Two electrons in an oblate quantum dot

Two electrons in a trap with frequencies 1, 1 and 1.8 have the relative Hamiltonian H = p² + ¼[x² + y² + 3.24z²] + λ/r on ℝ³, in oscillator units, with λ = 4. E₁ ≤ E₂ ≤ … are its singlet levels that are odd in z, with angular momentum 1 about that axis.

Bounds, including ρ, are rounded outwards (lower ones down, upper ones up). Gaps come from the printed numbers.

At λ = 0, the levels 1.8(i + ½) + (j + 1), with i odd and j = 1, 3, …, begin with 4.7 at (1, 1), 6.7 at (1, 3), 8.3 at (3, 1), 8.7 at (1, 5) and 10.3 at (3, 3). The tangent 4/r ≥ 6/2.66 − 2r²/2.66³ takes 0.42505 off each squared trap frequency, leaving modes 1.6778 and 0.7583. So E₁ ≥ 6.288 from 2.2556 + 1.5 × 1.6778 + 2 × 0.7583 and E₂ ≥ 7.805 from 2.2556 + 1.5 × 1.6778 + 4 × 0.7583.

Trial functions are rᵏ Y(l, m = 1) exp(−0.325r²), with θ the angle from the z axis and |l| ≤ k ≤ D. H sends rᵏ to [l(l + 1) − k(k + 1)]rᵏ⁻² + λrᵏ⁻¹ + (1.3k + 1.95)rᵏ + (−0.1725 + 0.56 cos²θ)rᵏ⁺², and between l = 2, 4 and 6, cos²θ has diagonal 3/7, 37/77, 27/55 and couplings √(8/147) and √(280/4719).

Levels rise with λ, and if Eₙ₊₁ ≥ ρ, a state with mean η < ρ and variance σ² proves Eₙ ≥ η − σ²/(ρ − η). So start from E₅ ≥ 10.3, and raise λ while the Ritz value of E₄ (D = 28) stays under that.
λ | Ritz values just below η | η − σ²/(ρ − η) | from here on
4 | 6.48, 8.26, 9.84 | 10.1291 − (1.9×10⁻¹²)/(10.3 − 10.1291) | E₄ ≥ 10.129

At λ = 4, take ρ = 10.129. On the lowest three Ritz vectors, each negative eigenvalue μ of H − ρ against (H − ρ)² gives one of Lehmann's lower bounds ρ + 1/μ, from E₃ down. E₁'s gap is relative to its Coulomb shift 1.78.
D | functions | E₃ | E₂ | E₁ | σ² for E₁ | gap | time
4 | 4 | [7.86, 10.37] | [6.45, 8.85] | ≤ 6.521 | 0.18 | – | 7 ms
6 | 9 | [8.13, 9.94] | [7.92, 8.36] | [6.4713, 6.4803] | 0.024 | 0.51% | 8 ms
8 | 16 | [9.56, 9.86] | [8.228, 8.267] | [6.47621, 6.47678] | 0.0020 | 0.032% | 10 ms
12 | 36 | [9.8391, 9.8435] | [8.25514, 8.25546] | [6.4765569, 6.4765588] | 6.6×10⁻⁶ | 0.00011% | 20 ms
16 | 64 | [9.843317, 9.843340] | [8.2554086, 8.2554097] | [6.476558288, 6.476558292] | 1.3×10⁻⁸ | 2.2×10⁻⁷% | 40 ms
For E₁ alone, ρ = 7.805 would have served too. E₁'s trial state has weights 0.8706, 0.1204, 0.0085, 0.0004 in l = 2, 4, 6, 8, and under 0.0001 in each other l.